Delsarte–Yudin bounds for 76 axes on ℝP⁴ with the logarithmic repulsion −ln r

N = 76 undirected axes in ℝ⁵ act as classical particles. Two at an angle θ have the distance r = sin θ. The energy E sums −ln r over all 2850 pairs, and E₀ is its minimum.

Bounds are rounded outwards (lower ones down, upper ones up). Gaps come from the printed bounds, and shares of the gap are rounded so that they add up.

With t = cos²θ, a pair has f(t) = −½ ln(1 − t). The zonal polynomials of ℝP⁴ are P₁ = (5t − 1)/4, P₂ = (21t² − 14t + 1)/8, P₃ = (429t³ − 495t² + 135t − 5)/64, P₄ = (2431t⁴ − 4004t³ + 2002t² − 308t + 7)/128, P₅ = (29393t⁵ − 62985t⁴ + 46410t³ − 13650t² + 1365t − 21)/512, … By the addition theorem, each structure factor S_k = 1 + (1/38) Σ_pairs P_k(t) is a sum of squares. For h = Σ c_k P_k,
E = 2888 c₀ − 38 h(1) + Σ_pairs (f − h) + 38 Σ_(k≥1) c_k S_k,
so E₀ ≥ 2888 c₀ − 38 h(1) if h ≤ f and c₁, c₂, … ≥ 0.

Where should h touch f? The uniform moments are ⟨t^j⟩ = 1/5, 3/35, 1/21, 1/33, 3/143, … If S₁ to S_m vanished, a particle's 75 partners would have Σ t^j = 76⟨t^j⟩ − 1 = 71/5, 193/35, 55/21, 43/33, 85/143, … up to j = m. Rule m, the Gauss or Radau quadrature for these sums, puts w partners at each root t of a polynomial. As f's derivatives are nonnegative, its Hermite interpolant there is an h ≤ f. Each has c_k ≥ 0, and proves E₀ ≥ 38 Σ w f. The last column is the rule's own 1 + Σ w P_(m+1)(t), which no real configuration can make negative. All entries are calculated from the unrounded t and w.
m | polynomial | t (w) | f(t) | lower bound | S_(m+1)
1 | 375t − 71 | 0.189 (75) | 0.1049 | 299.1 | −7.4
2 | t(497t − 193) | 0 (38.43), 0.388 (36.57) | 0, 0.2458 | 341.52 | −3.2
3 | 1281t² − 714t + 41 | 0.065 (53.18), 0.492 (21.82) | 0.03361, 0.3390 | 348.988 | −0.37
4 | t(1353t² − 810t + 65) | 0 (12.83), 0.095 (41.9), 0.503 (20.27) | 0, 0.05017, 0.3498 | 349.300 | 3.4
At m = 5, 1287t³ + 3135t² − 2115t + 125 has a root outside (0, 1). Rule 4 has S₆ = 0.33, S₇ = −0.35, S₈ = 2.2, S₉ = 0.53, S₁₀ = 1.7.

For an explicit h of degree 4, round the nodes to 0, 0.1, 0.1, 0.5, 0.5 (doubled where h is tangent). Calculated unrounded and shown to 6 decimals, f's divided differences are
order 0: 0, 0.05268, 0.05268, 0.346574, 0.346574
order 1: 0.526803, 0.555556, 0.734733, 1
order 2: 0.28753, 0.447944, 0.663167
order 3: 0.320829, 0.538056
order 4: 0.434453
h = 0.526803t + 0.28753t(t − 0.1) + 0.320829t(t − 0.1)² + 0.434453t(t − 0.1)²(t − 0.5)
= 0.499086t + 0.271154t² + 0.016713t³ + 0.434453t⁴
= 0.13702 + 0.663385 P₁ + 0.28888 P₂ + 0.109245 P₃ + 0.022875 P₄.
Here f − h = t(t − 0.1)²(t − 0.5)² f⁽⁵⁾(ξ)/120 ≥ 0, h(1) = 1.2214 and E₀ ≥ 349.30.

Rule 4 violates S₇ ≥ 0. Linear programs go further, with h ≤ f proved in interval arithmetic.
degree | k > 4 held at S_k ≈ 0 | nearest shells t (w) with w ≥ 0.01, uncertified | lower bound | next S_k ≤ −0.002 (k ≤ 18) | seconds
7 | 7 | 0.018 (20.3), 0.107 (34.56), 0.504 (20.14) | 349.309 | – | 0.04

The best of 1000 numerical descents has, numerically, 33 kinds of site, with t from 8×10⁻⁷ to 0.621. Its verified energy gives 349.309 ≤ E₀ ≤ 349.783. Random positions average 399.53, so the correlation energy (the amount that the upper bound saves) is 49.75. Relative to the correlation energy, the gap is 102% at degree 1, 17% at 2, 1.6% at 3, 0.97% at 4 and 0.95% at 7.

Of the remaining gap of 0.474, Σ (f − h) supplies 20.0% (all shares are uncertified, and from unrounded values). Here the trial's pairs are assigned to the relaxed optimum's nearest shell in t:
r | partners, relaxed | partners, trial | share of gap
0.704 | 20.1 | 19.97 | 18.1%
0.945 | 34.6 | 32.5 | 1.8%
0.991 | 20.3 | 22.53 | 0.1%
The S_k supply 80.0%. Forbidding P_k at degree 7 adds the last column to the relative gap. A 0 means zero within the solvers' tolerance.
k | c_k | relaxed S_k | trial S_k | share of gap | loss
1 | 0.665 | 0 | 1.2×10⁻⁵ | 0.1% | 590%
2 | 0.292 | 0 | 0.00054 | 1.3% | 88%
3 | 0.113 | 0 | 0.014 | 12.6% | 14%
4 | 0.0251 | 0 | 0.32 | 64.2% | 0.14%
5 | 0 | 3.5 | 2.8 | 0% | 0
6 | 0 | 0.18 | 0.49 | 0% | 0
7 | 0.000691 | 0 | 0.33 | 1.8% | 0.017%

No slack term can exceed the gap, so a ground state has every r ≥ 0.2 (by interval bounds on the last f − h; the trial's least is 0.616) and S₁ ≤ 0.474/(38c₁) ≤ 0.019.